Six particles on a line with contact forces, of masses 2, 2, 2, 2, 1 and 1

In the 1D continuum (ħ = 1), six particles with masses 2, 2, 2, 2, 1 and 1 have
H = p₁²/4 + p₂²/4 + p₃²/4 + p₄²/4 + p₅²/2 + p₆²/2 − 3δ(x₁₂) − 3δ(x₁₃) − 3δ(x₁₄) − 3δ(x₁₅) − 3δ(x₂₃) − 3δ(x₂₄) − 3δ(x₂₅) − 3δ(x₃₄) − 3δ(x₃₅) − 3δ(x₄₅) − 2δ(x₅₆).
E is the bottom of the spectrum at zero total momentum, with no exchange symmetry imposed. Here xᵢⱼ = xᵢ − xⱼ.

Final and intermediate bounds are rounded outwards (lower ones down, upper ones up). Percentage gaps come from the printed bounds.

1. Pairs. If the momentum k is conjugate to a separation x, the lowest level of ak² − gδ(x) is −g²/(4a). A sum of such terms is at least the sum of their minima, and repulsions can be dropped. If each particle splits its kinetic energy equally among its attractive pairs, they get a = 1/8, 1/8, 1/8, 0.1625, 1/8, 1/8, 0.1625, 1/8, 0.1625, 0.1625, 0.6, and E ≥ −(6·9/(1/8) + 4·9/0.1625 + 4/0.6)/4 = −6437/39 ≥ −165.06.

2. Local energy. The kinks of ψ = exp(−(3|x₁₂| + 3|x₁₃| + 3|x₁₄| + 2|x₁₅| + 3|x₂₃| + 3|x₂₄| + 2|x₂₅| + 3|x₃₄| + 2|x₃₅| + 2|x₄₅| + |x₅₆|)) cancel every δ. With the particles in a given order, ψ decays along each gap at a rate that sums the coefficients across it. Let Q = Σ (change of rate at a particle)²/(its mass). With rates in units of 1, Hψ/ψ = −(1/2)Q. Up to symmetry the orders are
123456: rates 11, 16, 15, 8, 1; Q = 11²/2 + 5²/2 + 1²/2 + 7²/2 + 7² + 1² = 148
123465: rates 11, 16, 15, 8, 9; Q = 11²/2 + 5²/2 + 1²/2 + 7²/2 + 1² + 9² = 180
123546: rates 11, 16, 15, 12, 1; Q = 11²/2 + 5²/2 + 1²/2 + 3² + 11²/2 + 1² = 144
123564: rates 11, 16, 15, 12, 11; Q = 11²/2 + 5²/2 + 1²/2 + 3² + 1² + 11²/2 = 144
123645: rates 11, 16, 15, 16, 9; Q = 11²/2 + 5²/2 + 1²/2 + 1² + 7²/2 + 9² = 180
123654: rates 11, 16, 15, 16, 11; Q = 11²/2 + 5²/2 + 1²/2 + 1² + 5² + 11²/2 = 160
125346: rates 11, 16, 17, 12, 1; Q = 11²/2 + 5²/2 + 1² + 5²/2 + 11²/2 + 1² = 148
125364: rates 11, 16, 17, 12, 11; Q = 11²/2 + 5²/2 + 1² + 5²/2 + 1² + 11²/2 = 148
125634: rates 11, 16, 17, 16, 11; Q = 11²/2 + 5²/2 + 1² + 1² + 5²/2 + 11²/2 = 148
126345: rates 11, 16, 17, 16, 9; Q = 11²/2 + 5²/2 + 1² + 1²/2 + 7²/2 + 9² = 180
126354: rates 11, 16, 17, 16, 11; Q = 11²/2 + 5²/2 + 1² + 1²/2 + 5² + 11²/2 = 160
152346: rates 11, 16, 17, 12, 1; Q = 11²/2 + 5² + 1²/2 + 5²/2 + 11²/2 + 1² = 160
152364: rates 11, 16, 17, 12, 11; Q = 11²/2 + 5² + 1²/2 + 5²/2 + 1² + 11²/2 = 160
162345: rates 11, 12, 17, 16, 9; Q = 11²/2 + 1² + 5²/2 + 1²/2 + 7²/2 + 9² = 180
512346: rates 9, 16, 17, 12, 1; Q = 9² + 7²/2 + 1²/2 + 5²/2 + 11²/2 + 1² = 180
By Barta's inequality a worst order, 123465, gives E ≥ −(1/2)·180 = −90.

3. The same ψ as a trial state. An order's weight is its relative multiplicity (1 unless marked) over the product of its rates:
Σ weights = 1/21120 + 1/190080 + 1/31680 + 1/348480 + 1/380160 + 1/464640 + 1/35904 + 1/394944 + 1/526592 + 1/430848 + 1/526592 + 1/35904 + 1/394944 + 1/323136 + 1/29376 = 91/464640 ≤ 0.00019586,
Σ weights·Q = 148/21120 + 180/190080 + 144/31680 + 144/348480 + 180/380160 + 160/464640 + 148/35904 + 148/394944 + 148/526592 + 180/430848 + 160/526592 + 160/35904 + 160/394944 + 180/323136 + 180/29376 = 65/2112 ≥ 0.030776,
so E ≤ −(1/2)·0.030776/0.00019586 ≤ −78.56.

Result: −90 ≤ E ≤ −78.56. Relative to the trial state's total binding, 78.56, the gaps are 110% (equal shares) and 14.6% (local energy). Orders equivalent to 123465 hold 2.7% of ψ², and those equivalent to 123456, with the largest weight, hold 24.2%.